Power iteration with two-sided bounds for Rydberg atoms with blockade on two triangles that share a side

The bonds ⟨ij⟩ are 1–2, 1–3, 2–3, 2–4, 3–4. Each atom is 0 or 1 (excited, at energy δ), and bonded atoms are never both excited. Each allowed flip has amplitude −g. Enclose the lowest eigenvalue E₀ for
  (a) g = 2; δ = 1
  (b) g = 1; δ = 0
  (c) g = 2 on sites 1, 4 and 3 elsewhere; δ = 1 on sites 1, 4 and −4 elsewhere

Bounds are rounded outwards (lower ones down, upper ones up). Percentages come from the rounded numbers as printed.

(a) No off-diagonal element is positive, so by Perron–Frobenius some ground state is nonnegative and has every symmetry. Up to the site permutations (1 4) and (2 3), the amplitudes (with their weights) are ψ₁ on 0000 (1), ψ₂ on 1000 (2), ψ₃ on 0100 (2), ψ₄ on 1001 (1). The weight w counts the configurations that share an amplitude. H is symmetric for the squared norm Σ wψ², and ⟨H⟩ = Σ wψ(Hψ)/Σ wψ². On the amplitudes, H acts as
  (Hψ)₁ = −4ψ₂ − 4ψ₃
  (Hψ)₂ = −2ψ₁ + ψ₂ − 2ψ₄
  (Hψ)₃ = −2ψ₁ + ψ₃
  (Hψ)₄ = −4ψ₂ + 2ψ₄

For any positive ψ, E₀ lies between the least and the greatest ratio Hψ/ψ (Collatz–Wielandt), taken entry by entry. A well-chosen constant minus H amplifies the ground state. Apply 5 − H repeatedly, removing common factors. Each row gives valid bounds, rounded outwards, with the first entry that sets each, and the best are kept:
ψ | Hψ | least ratio | greatest ratio
(1, 1, 1, 1) | (−8, −3, −1, −2) | −8.0000 (ψ₁) | −1.0000 (ψ₃)
(13, 8, 6, 7) | (−56, −32, −20, −18) | −4.3077 (ψ₁) | −2.5714 (ψ₄)
(121, 72, 50, 53) | (−488, −276, −192, −182) | −4.0331 (ψ₁) | −3.4339 (ψ₄)
The last ψ has ⟨H⟩ = (−59048 − 39744 − 19200 − 9646)/(14641 + 10368 + 5000 + 2809) ≤ −3.8892.

Hence −4.0331 ≤ E₀ ≤ −3.8892, a gap of 3.7% of the trial energy's depth below the best unsymmetrized configuration (at 0). Numerically (uncertified) E₀ ≈ −3.8953, so the lower bound has 96% of the slack.

(b) Now
  (Hψ)₁ = −2ψ₂ − 2ψ₃
  (Hψ)₂ = −ψ₁ − ψ₄
  (Hψ)₃ = −ψ₁
  (Hψ)₄ = −2ψ₂

Apply 2 − H repeatedly:
ψ | Hψ | least ratio | greatest ratio
(1, 1, 1, 1) | (−4, −2, −1, −2) | −4.0000 (ψ₁) | −1.0000 (ψ₃)
(6, 4, 3, 4) | (−14, −10, −6, −8) | −2.5000 (ψ₂) | −2.0000 (ψ₃)
(13, 9, 6, 8) | (−30, −21, −13, −18) | −2.3334 (ψ₂) | −2.1666 (ψ₃)
(56, 39, 25, 34) | (−128, −90, −56, −78) | −2.3077 (ψ₂) | −2.2400 (ψ₃)
(120, 84, 53, 73) | (−274, −193, −120, −168) | −2.3014 (ψ₄) | −2.2641 (ψ₃)
The last ψ has ⟨H⟩ = (−32880 − 32424 − 12720 − 12264)/(14400 + 14112 + 5618 + 5329) ≤ −2.2881.

Hence −2.3014 ≤ E₀ ≤ −2.2881, a gap of 0.58% of the trial energy's depth below the best unsymmetrized configuration (at 0). Numerically E₀ ≈ −2.2882, so the lower bound has over 99% of the slack.

(c) Now
  (Hψ)₁ = −4ψ₂ − 6ψ₃
  (Hψ)₂ = −2ψ₁ + ψ₂ − 2ψ₄
  (Hψ)₃ = −3ψ₁ − 4ψ₃
  (Hψ)₄ = −4ψ₂ + 2ψ₄

Apply 2 − H repeatedly:
ψ | Hψ | least ratio | greatest ratio
(1, 1, 1, 1) | (−10, −3, −7, −2) | −10.0000 (ψ₁) | −2.0000 (ψ₄)
(12, 5, 9, 4) | (−74, −27, −72, −12) | −8.0000 (ψ₃) | −3.0000 (ψ₄)
(98, 37, 90, 20) | (−688, −199, −654, −108) | −7.2667 (ψ₃) | −5.3783 (ψ₂)
(884, 273, 834, 148) | (−6096, −1791, −5988, −796) | −7.1799 (ψ₃) | −5.3783 (ψ₄)
The last ψ has ⟨H⟩ = −16472542/2343530 ≤ −7.0289.

Hence −7.1799 ≤ E₀ ≤ −7.0289, a gap of 5.0% of the trial energy's depth below the best unsymmetrized configuration (at −4). Numerically E₀ ≈ −7.0397, so the lower bound has 93% of the slack.